Glauber dynamics of the Ising antiferromagnet in a field on the centred square lattice

Every site of the centred square lattice (each corner site has 4 axial bonds and 4 diagonal bonds; each centre site has 4 diagonal bonds) has a spin + or −. A configuration's weight has a factor 5/6 per axial bond with equal spins, 3/4 per diagonal bond with equal spins and 5 per +. At rate 1 each site is redrawn given the rest. Bound the generator's least nonzero decay rate Δ, for all large periodic systems whose sides are multiples of 6 cells.

All bounds and ranges are rounded outwards (lower limits down, upper ones up). The percentage width comes from the printed bounds.

Dobrushin's bound. A one-site difference between two coupled copies heals at rate 1. It spreads to a neighbour no faster than its influence, the total variation by which it changes that neighbour's law. So Δ ≥ 1 − Σ influence. Throughout, outside neighbours are treated as independent, even if shared or adjacent, which only adds cases. A site's law, as one neighbour (the partner) changes, with one row for each value of its odds:
other neighbours | odds +:− without the partner | P(+) if the partner is +, − | influence (decimals rounded up)
corner site, axial bond (largest only):
axial +++, diagonal ++++ | 1875:2048 | 3125/7221, 1125/2149 | 0.0908
axial +++, diagonal +++− | 625:384 | 3125/5429, 125/189 | 0.0858
axial ++−, diagonal ++++ | 675:512 | 1125/2149, 405/661 | 0.0893
axial ++−, diagonal +++− | 75:32 | 125/189, 45/61 | 880/11529
axial +−−, diagonal ++++ | 243:128 | 405/661, 729/1049 | 0.0823
corner site, diagonal bond (largest only):
axial ++++, diagonal +++ | 3125:3072 | 3125/7221, 3125/5429 | 0.1429
axial ++++, diagonal ++− | 3125:1728 | 3125/5429, 3125/4421 | 0.1313
axial +++−, diagonal +++ | 375:256 | 1125/2149, 125/189 | 0.1379
axial +++−, diagonal ++− | 125:48 | 125/189, 125/161 | 500/4347
axial ++−−, diagonal +++ | 135:64 | 405/661, 45/61 | 0.1250
centre site, diagonal bond:
diagonal +++ | 135:64 | 405/661, 45/61 | 0.1250
diagonal ++− | 15:4 | 45/61, 5/6 | 35/366
diagonal +−− | 20:3 | 5/6, 80/89 | 35/534
diagonal −−− | 320:27 | 80/89, 1280/1361 | 0.0417
With the largest influences rounded up, weighting corner and centre sites 9:7 multiplies each term by the neighbour's weight over the site's, and 1 − max(4·0.0908 + (28/9)·1/8, (36/7)·0.1429) gives Δ ≥ 0.247.

Pairs. Minus the generator is a sum H of projectors hₓ = 1 − (conditional average over site x), which commute unless adjacent, so H² ≥ H + Σ{h,h′} over bonds. Also {h,h′} ≥ −c(th + h′/t) for any t > 0, with c the two sites' maximal correlation given the rest. The largest distinct values:
bond | their odds without each other | joint weights | c²
axial | 1875:2048, 1875:2048 | [[3515625,4608000], [4608000,4194304]] | 0.00823
axial | 1875:2048, 625:384 | [[390625,288000], [512000,262144]] | 0.00778
axial | 1875:2048, 675:512 | [[1265625,1152000], [1658880,1048576]] | 0.00809
axial | 675:512, 675:512 | [[455625,414720], [414720,262144]] | 0.00796
diagonal | 3125:3072, 135:64 | [[1265625,800000], [1658880,589824]] | 0.01786
diagonal | 3125:1728, 135:64 | [[1265625,800000], [933120,331776]] | 0.01640
diagonal | 375:256, 135:64 | [[50625,32000], [46080,16384]] | 0.01723
diagonal | 135:64, 135:64 | [[18225,11520], [11520,4096]] | 0.01562
So c ≤ 0.0908 on axial bonds and 0.1337 on diagonal bonds. Then weighting corner and centre sites 7:5 multiplies each term by the neighbour's weight over the site's, and 1 − max(4·0.0908 + (20/7)·0.1337, (28/5)·0.1337) gives Δ ≥ 0.251.

Clusters. A semidefinite program shares the products in H² among the bonds and the connected sets of k sites, so that each set's Σb{h,h′} + Σah is ≥ 0 for every boundary. Then Δ ≥ 1 − Σa, summed over the sets that contain a site.
k | shapes | boundary cases | Δ ≥ (each a constant) | Δ ≥ (each a depends on the neighbours) | unknowns in the latter | seconds
2 | 2 | 290 | 0.254 | 0.386 | 88 | 0.5
3 | 5 | 5908 | 0.624 | 0.660 | 471 | 32
Without the positive products of non-neighbours, k = 3 gives 0.660.

Upper bound. Δ ≤ ⟨H²⟩/⟨H⟩ for any test function. Take Σεₓuₓ, with u = 1, −1 on +, − and ε having phases in multiples of π/3 whose differences have mean cosine −1 on axial bonds and 0 on diagonal bonds (averaging over the pattern's symmetric images gives every such bond that mean), of size 4:1 on corner and centre sites. With dₓ = hₓuₓ, the ratio is 1 + 2Σ_bonds Re(ε*ε′)⟨dd′⟩/Σ_sites |ε|²⟨d²⟩. Each average lies between its extremes over all boundary conditions of a surrounding patch:
patch | ⟨d²⟩ corner | ⟨d²⟩ centre | ⟨dd′⟩ axial | ⟨dd′⟩ diagonal | Δ ≤
14 sites (0.1 s) | 0.779 to 0.889 | 0.644 to 0.788 | 0.0579 to 0.0715 | 0.0696 to 0.0994 | 0.754
20 sites (2 s) | 0.794 to 0.866 | 0.674 to 0.725 | 0.0587 to 0.0677 | 0.0741 to 0.0879 | 0.743
Per cell, the last is 1 + (−64·0.0587)/(16·0.866 + 0.725). So 0.660 ≤ Δ ≤ 0.743, a width of 11% of the upper bound.